A particle in a wavy disc with the harmonics 3, 4 and 5

A hard wall follows (1.25ρ cos t, ρ sin t), with ρ = 1 + 0.1 cos 3t − 0.05 cos 4t − 0.05 cos 5t. Bound the lowest eigenvalue λ of the continuum −∇² inside.

Bounds, including those on the sums u and v, are rounded outwards (lower ones down, upper ones up). Percentages come from the printed bounds.

The area is 1.259375π, so Faber–Krahn gives λ ≥ 4.592. In polar coordinates, these two sums solve −∇²ψ = k²ψ exactly, for k = 2.17 and 2.29:

u = J₀(2.17r) − 0.07 J₁(2.17r) cos θ + 0.36 J₂(2.17r) cos 2θ + 0.75 J₃(2.17r) cos 3θ − 0.98 J₄(2.17r) cos 4θ − 2.8 J₅(2.17r) cos 5θ
v = J₀(2.29r) − 0.08 J₁(2.29r) cos θ + 0.45 J₂(2.29r) cos 2θ + 0.64 J₃(2.29r) cos 3θ − 0.77 J₄(2.29r) cos 4θ − 2.1 J₅(2.29r) cos 5θ

Along the part of the wall that symmetry doesn't repeat, with each term rounded to four decimals and left out if that gives zero:

t | r, θ | u on the wall | v on the wall
0° | 1.250, 0.0° | −0.1479 − 0.0306 + 0.1695 + 0.1923 − 0.0945 − 0.0782 = 0.0106 | −0.2100 − 0.0311 + 0.2167 + 0.1819 − 0.0880 − 0.0740 = −0.0045
15° | 1.275, 12.1° | −0.1715 − 0.0288 + 0.1561 + 0.1612 − 0.0669 − 0.0420 = 0.0081 | −0.2319 − 0.0288 + 0.1987 + 0.1521 − 0.0622 − 0.0397 = −0.0118
30° | 1.274, 24.8° | −0.1702 − 0.0268 + 0.1109 + 0.0537 + 0.0160 + 0.0474 = 0.0310 | −0.2307 − 0.0268 + 0.1412 + 0.0507 + 0.0149 + 0.0448 = −0.0059
45° | 1.148, 38.7° | −0.0445 − 0.0273 + 0.0352 − 0.0707 + 0.0647 + 0.0524 = 0.0098 | −0.1108 − 0.0289 + 0.0457 − 0.0675 + 0.0607 + 0.0499 = −0.0509
60° | 0.961, 54.2° | 0.1747 − 0.0233 − 0.0421 − 0.1022 + 0.0310 − 0.0004 = 0.0377 | 0.1097 − 0.0260 − 0.0560 − 0.0992 + 0.0295 − 0.0004 = −0.0424
75° | 0.872, 71.5° | 0.2864 − 0.0129 − 0.0943 − 0.0694 − 0.0075 − 0.0152 = 0.0871 | 0.2257 − 0.0147 − 0.1265 − 0.0678 − 0.0071 − 0.0147 = −0.0051
90° | 0.950, 90.0° | 0.1886 − 0.1319 − 0.0371 = 0.0196 | 0.1240 − 0.1756 − 0.0353 = −0.0869
105° | 1.114, 108.5° | −0.0070 + 0.0115 − 0.1247 + 0.1246 − 0.0177 + 0.0470 = 0.0337 | −0.0739 + 0.0123 − 0.1627 + 0.1194 − 0.0167 + 0.0448 = −0.0768
120° | 1.228, 125.8° | −0.1269 + 0.0185 − 0.0529 + 0.1771 + 0.0715 + 0.0012 = 0.0885 | −0.1902 + 0.0190 − 0.0678 + 0.1679 + 0.0668 + 0.0011 = −0.0032
135° | 1.229, 141.3° | −0.1272 + 0.0247 + 0.0368 + 0.0814 + 0.0807 − 0.0706 = 0.0258 | −0.1905 + 0.0253 + 0.0473 + 0.0771 + 0.0753 − 0.0669 = −0.0324
150° | 1.171, 155.2° | −0.0682 + 0.0309 + 0.1054 − 0.0453 + 0.0121 − 0.0327 = 0.0022 | −0.1339 + 0.0325 + 0.1365 − 0.0432 + 0.0114 − 0.0311 = −0.0278
165° | 1.133, 167.9° | −0.0272 + 0.0347 + 0.1445 − 0.1262 − 0.0453 + 0.0249 = 0.0054 | −0.0938 + 0.0370 + 0.1881 − 0.1208 − 0.0426 + 0.0237 = −0.0084
180° | 1.125, 180.0° | −0.0188 + 0.0358 + 0.1575 − 0.1543 − 0.0668 + 0.0491 = 0.0025 | −0.0855 + 0.0382 + 0.2052 − 0.1477 − 0.0628 + 0.0468 = −0.0058

A fine grid with a bound on the second derivative proves u ≥ 0.0021 and v ≤ −0.0024 on the whole wall. As v(0) = 1, a nodal domain of v lies inside, so λ ≤ 2.29² = 5.2441. If u were negative somewhere inside, that nodal domain would have the level 2.17², and so by Faber–Krahn an area of at least 1.228π. For r ≤ 0.2, |Jₘ(x)| ≤ (x/2)ᵐ/m! gives u ≥ J₀(0.434) − 0.026 > 0. The remaining area 1.219375π is too small. So u is positive, and by Barta λ ≥ 2.17² = 4.7089. Linear programs for the coefficients, which must leave a margin for the gaps in the grid, give:

highest order | lower | upper | gap/upper | time
0 | 3.49 | 7.61 | 54% | 0.1 s
1 | 3.63 | 6.68 | 46% | 0.3 s
2 | 3.77 | 6.28 | 40% | 0.3 s
4 | 4.45 | 5.42 | 18% | 0.4 s
7 | 4.79 | 5.15 | 7.0% | 0.6 s
11 | 4.90 | 5.04 | 2.8% | 0.8 s
17 | 4.944 | 4.992 | 0.96% | 1.2 s

The best lower bound, 4.944, beats Faber–Krahn by 7.7%.